Bounds on LiH₃⁴⁺ (line, R = 2.5 bohr) carried over from other molecules

Two electrons move in the continuum around fixed nuclei: H(1), Li, H(2) and H(3) lie on a line in that order, with spacing R, where R = 2.5. In atomic units Ĥ = h₁ + h₂ + 1/r₁₂, with h = −∇²/2 − 1/r_H(1) − 3/r_Li − 1/r_H(2) − 1/r_H(3). Energies omit the nuclear repulsion, 1/2.5 + 2·3/2.5 + 1/5 + 3/5 + 1/7.5 ≈ 3.733. The point group is C∞v, of whose rotations about the z axis only multiples of 45° are used to sort the states. How well do certified results for other charges and sizes bound the energy E of its lowest singlet and triplet, with no new integral?

Bounds are rounded outwards (lower ones down, upper ones up), with L/κ and its weighted sum rounded down. Percentages come from the printed numbers.

Let another molecule have the certified lower bound L, and fit on some of these centres when enlarged κ times. Scaling gives κT − ΣZ/r + 1/r₁₂ ≥ L/κ with its charges Z, where T is the kinetic energy. From a library of solved molecules of comparable charge and size, a linear program picks some, with weights w that use no more repulsion than Ĥ has (Σw ≤ 1), and leave a share t = 1 − Σwκ ≥ 0 of T. If charges totalling z are still missing, they and tT are bounded like a hydrogenic atom, which costs z²/t for singlets and 5z²/(8t) for triplets. Then E is at least Σ wL/κ less that cost. Each row names a molecule, its charges and the centres that it is put on, and κ is the first two centres' distance here over that in the molecule (rounded up if irrational).

singlets of diatomics | L | κ | Z at H(1) | Z at Li | Z at H(2) | Z at H(3) | L/κ | w
Be₂⁶⁺ (4, 4) on H(1), Li | −18.805 | 2.5/2.5 = 1 | 4 | 4 | 0 | 0 | −18.805 | 0.25
Be₂⁶⁺ (4, 4) on Li, H(2) | −18.805 | 2.5/2.5 = 1 | 0 | 4 | 4 | 0 | −18.805 | 0.25
Be₂⁶⁺ (4, 4) on Li, H(3) | −18.805 | 5/2.5 = 2 | 0 | 4 | 0 | 4 | −9.403 | 0.25
weighted sum |  | 1 | 1 | 3 | 1 | 1 | −11.7533 | 0.75

No charge is missing, so E ≥ −11.7533.

singlets of up to three centres | L | κ | Z at H(1) | Z at Li | Z at H(2) | Z at H(3) | L/κ | w
LiHe₂⁵⁺ (3, 2, 2) on Li, H(2), H(3) | −10.387 | 2.5/2 = 1.25 | 0 | 3 | 2 | 2 | −8.310 | 0.45
BeHeH⁵⁺ (4, 1, 2) on Li, H(2), H(3) | −15.660 | 2.5/2 = 1.25 | 0 | 4 | 1 | 2 | −12.528 | 0.05
LiHe³⁺ (3, 2) on Li, H(1) | −8.620 | 2.5/3 = 5/6 | 2 | 3 | 0 | 0 | −10.344 | 0.15
BeLi⁵⁺ (4, 3) on Li, H(1) | −16.063 | 2.5/2.5 = 1 | 3 | 4 | 0 | 0 | −16.063 | 7/30
BeLi⁵⁺ (4, 3) on Li, H(2) | −16.063 | 2.5/2.5 = 1 | 0 | 4 | 3 | 0 | −16.063 | 1/60
weighted sum |  | 1 | 1 | 3 | 1 | 1 | −9.9333 | 0.9

No charge is missing, so E ≥ −9.9333.

singlets of up to four centres | L | κ | Z at H(1) | Z at Li | Z at H(2) | Z at H(3) | L/κ | w
LiH₂³⁺ (1, 3, 1) on H(1), Li, H(2) | −8.881 | 2.5/2.5 = 1 | 1 | 3 | 1 | 0 | −8.881 | 0.5
LiHeH₂⁵⁺ (2, 1, 3, 1) on H(3), H(2), Li, H(1) | −9.683 | 2.5/2.5 = 1 | 1 | 3 | 1 | 2 | −9.683 | 0.5
weighted sum |  | 1 | 1 | 3 | 1 | 1 | −9.2820 | 1

No charge is missing, so E ≥ −9.2820. From above, the library's best singlet trial function for this shape, that of LiHeH₂⁵⁺ (2, 1, 3, 1) on H(3), H(2), Li, H(1), with κ = 1, has T ≤ 7.271, 1/r₁₂ ≤ 1.566 and Σ1/r ≥ 0.400 at H(3), 0.804 at H(2), 5.371 at Li and 0.798 at H(1), so E ≤ 7.271 + (1.566 − 0.400 − 0.804 − 3·5.371 − 0.798) ≤ −9.278.

triplets of diatomics | L | κ | Z at H(1) | Z at Li | Z at H(2) | Z at H(3) | L/κ | w
BeLi⁵⁺ (4, 3) on Li, H(1) | −14.909 | 2.5/2.5 = 1 | 3 | 4 | 0 | 0 | −14.909 | 1/3
BeLi⁵⁺ (4, 3) on Li, H(2) | −14.909 | 2.5/2.5 = 1 | 0 | 4 | 3 | 0 | −14.909 | 0.25
BeLi⁵⁺ (4, 3) on H(3), H(2) | −14.909 | 2.5/2.5 = 1 | 0 | 0 | 3 | 4 | −14.909 | 1/12
Be₂⁶⁺ (4, 4) on Li, H(3) | −18.805 | 5/2.5 = 2 | 0 | 4 | 0 | 4 | −9.403 | 1/6
weighted sum |  | 1 | 1 | 3 | 1 | 1 | −11.5065 | 5/6

No charge is missing, so E ≥ −11.5065.

triplets of up to three centres | L | κ | Z at H(1) | Z at Li | Z at H(2) | Z at H(3) | L/κ | w
LiHe₂⁵⁺ (2, 3, 2) on H(1), Li, H(2) | −10.056 | 2.5/2 = 1.25 | 2 | 3 | 2 | 0 | −8.045 | 1/6
LiHe₂⁵⁺ (3, 2, 2) on Li, H(2), H(3) | −10.024 | 2.5/2 = 1.25 | 0 | 3 | 2 | 2 | −8.020 | 1/6
BeHeH⁵⁺ (4, 1, 2) on Li, H(2), H(3) | −12.305 | 2.5/2 = 1.25 | 0 | 4 | 1 | 2 | −9.844 | 1/3
Be₂⁶⁺ (4, 4) on H(1), Li | −18.805 | 2.5/2.5 = 1 | 4 | 4 | 0 | 0 | −18.805 | 1/6
weighted sum |  | 1 | 1 | 3 | 1 | 1 | −9.0930 | 5/6

No charge is missing, so E ≥ −9.0930.

triplets of up to four centres | L | κ | Z at H(1) | Z at Li | Z at H(2) | Z at H(3) | L/κ | w
LiH₂³⁺ (1, 3, 1) on H(1), Li, H(2) | −6.866 | 2.5/2.5 = 1 | 1 | 3 | 1 | 0 | −6.866 | 2/13
BHeH⁶⁺ (5, 1, 2) on Li, H(2), H(3) | −18.204 | 2.5/1.5 = 5/3 | 0 | 5 | 1 | 2 | −10.923 | 1/13
HeH₃³⁺ (1, 2, 1, 1) on H(1), Li, H(2), H(3) | −4.166 | 2.5/3 = 5/6 | 1 | 2 | 1 | 1 | −5.000 | 11/26
BeH₃⁵⁺ (1, 4, 1, 1) on H(1), Li, H(2), H(3) | −11.444 | 2.5/2.5 = 1 | 1 | 4 | 1 | 1 | −11.444 | 7/26
LiHe₂H⁶⁺ (2, 3, 1, 2) on H(1), Li, H(2), H(3) | −10.100 | 2.5/2 = 1.25 | 2 | 3 | 1 | 2 | −8.080 | 1/13
weighted sum |  | 1 | 1 | 3 | 1 | 1 | −7.7146 | 1

No charge is missing, so E ≥ −7.7146. From above, the library's best triplet trial function for this shape, that of BH₃⁶⁺ (1, 5, 1, 1) on H(1), Li, H(2), H(3), with κ = 2, has T ≤ 14.834, 1/r₁₂ ≤ 0.946 and Σ1/r ≥ 1.368 at H(1), 6.028 at Li, 2.269 at H(2) and 1.025 at H(3), so E ≤ 14.834/2² + (0.946 − 1.368 − 3·6.028 − 2.269 − 1.025)/2 ≤ −7.191.

Solving this system directly shows the losses. In brackets is each bound's distance from the direct upper bound, relative to the ionization energy (the ion's ground energy, from a separate trial function, less this level's upper bound: −5.500 + 9.281 = 3.781 for ¹Σ⁺, −5.500 + 7.392 = 1.892 for ³Σ⁺):

spin | direct enclosure | direct, without electron repulsion | carried lower bounds | carried upper bound
singlet | [−9.2812951, −9.2812781] | −11.004 (46%) | −11.7533 (65%), −9.9333 (17%), −9.2820 (0.019%) | −9.278 (0.087%)
triplet | [−7.392540, −7.392110] | −7.890 (26%) | −11.5065 (217%), −9.0930 (90%), −7.7146 (17%) | −7.191 (11%)

The carried bounds alone put the triplet at least 1.5634 above the singlet.